Three proposed lower bounds for three attracting masses, 1, 7 and 9

In the 3D continuum (ħ = 1), three particles with masses 1, 7 and 9 have
H = p₁²/2 + p₂²/14 + p₃²/18 − 2/r₁₂ − 2/r₁₃ − 1/r₂₃.
E is the bottom of the spectrum at zero total momentum.
Test these claims.
(a) Replace each −g/r by its tangent in r², −3g/(2d) + gr²/(2d³), with g/d³ = 0.3mᵢmⱼ. All six modes then have frequency √5.1, so E ≥ 3√5.1 − 1.5·(8.4^(1/3) + 10.8^(1/3) + 18.9^(1/3)).
(b) The local energy of exp(−7r₁₂/8 − 0.9r₁₃ − 63r₂₃/32) is at least its value for a large triangle, where the 1/r terms vanish and no cosine exceeds 1: E ≥ (−7/4 − 1.8 − 63/32 − 3.15 − 63/64 − 0.7875)/4.
(c) The local energy of exp(−7r₁₂/4 − 1.8r₁₃ − 63r₂₃/16) is −5.51875 − 3.15·cos θ₁ − (63/64)·cos θ₂ − 0.7875·cos θ₃, with θᵢ the angle at i. A triangle's cosines sum to at most 3/2, at 60°, so E ≥ −5.51875 − (3.15 + 63/64 + 0.7875)/2.

Final and intermediate bounds are rounded outwards (lower ones down, upper ones up) unless marked otherwise, with their coefficients rounded in the safe direction. The gap comes from the printed bounds.

1. A trial state. Any state's mean energy bounds E from above. Put r₁₂ = x + y, r₁₃ = x + z, r₂₃ = y + z, with volume r₁₂r₁₃r₂₃ dx dy dz. For the weight exp(−αx − βy − γz), let Π = αβγ. In units of 1/Π³, the overlap (the integral of 1) is 2(α + β + γ)(αβ + αγ + βγ) − 4Π, and the integral of 1/r₁₂ is 2α²β² + (α + β + γ)Π. By parts, ψ = e^(−F) has ⟨p²⟩ = ⟨∇²F⟩/2. Take ψ = exp(−r₁₂ − r₁₃ − 5r₂₃/2).
ψ² has (α, β, γ) = (4, 7, 7), Π = 196 and overlap 2·18·105 − 4·196 = 2996. 1/r₁₂ gives 2·28² + 3528 = 5096, 1/r₁₃ gives 2·28² + 3528 = 5096 and 1/r₂₃ gives 2·49² + 3528 = 8330.
Then p₁² gives 5096 + 5096 = 10192, p₂² gives 5096 + (5/2)·8330 = 25921 and p₃² gives 5096 + (5/2)·8330 = 25921. The kinetic energy is (1/2)·10192 + (1/14)·25921 + (1/18)·25921 = 75488/9 and the net attraction is 2·5096 + 2·5096 + 8330 = 28714.
Multiplying the exponents by λ gives ⟨H⟩ ≤ 2.800λ² − 9.584λ. At λ ≈ 1.711, E ≤ −9.584²/(4·2.800) ≤ −8.20.

2. A bound that holds. Each of these momenta is conjugate to its pair's separation, and is squared using p₁ + p₂ + p₃ = 0:
k₁₂ = 0.8p₁ − p₂/5, k₁₂² = 0.8p₁² + p₂²/5 − 0.16p₃²
k₁₃ = 0.8p₁ − p₃/5, k₁₃² = 0.8p₁² − 0.16p₂² + p₃²/5
k₂₃ = p₂/2 − p₃/2, k₂₃² = −p₁²/4 + p₂²/2 + p₃²/2
The kinetic energy is at least 0.35k₁₂² + 0.306k₁₃² + 0.1k₂₃², term by term:
p₁²: 0.8·0.35 + 0.8·0.306 − (1/4)·0.1 ≤ 1/2
p₂²: 0.2·0.35 − 0.16·0.306 + (1/2)·0.1 ≤ 1/14
p₃²: −0.16·0.35 + 0.2·0.306 + (1/2)·0.1 ≤ 1/18
As ak² − g/r ≥ −g²/(4a), E ≥ −(4/0.35 + 4/0.306 + 1/0.1)/4 ≥ −8.63.

3. The claims.
(a) comes to −3.59 (rounded down), and is false: the trial state lies at least 4.61 below it. −1/r is concave in r², so its tangents lie above it, and the number is an upper bound.
(b) comes to −2.62 (rounded down), and is false: the trial state lies at least 5.58 below it. Those exponents are half the cusp values, so −1/r₁₂ − 1/r₁₃ − 1/(2r₂₃) is left over and the local energy has no lower bound.
(c) comes to −7.98 (rounded down), and is false: the trial state lies at least 0.22 below it. With unequal weights the equilateral triangle isn't the worst: the cosine terms reach (3.15·(63/64)/0.7875 + 3.15·0.7875/(63/64) + (63/64)·0.7875/3.15)/2 ≈ 3.352, not 2.461.

Result: −8.63 ≤ E ≤ −8.20. The gap is 5.2% of the trial state's total binding, 8.20.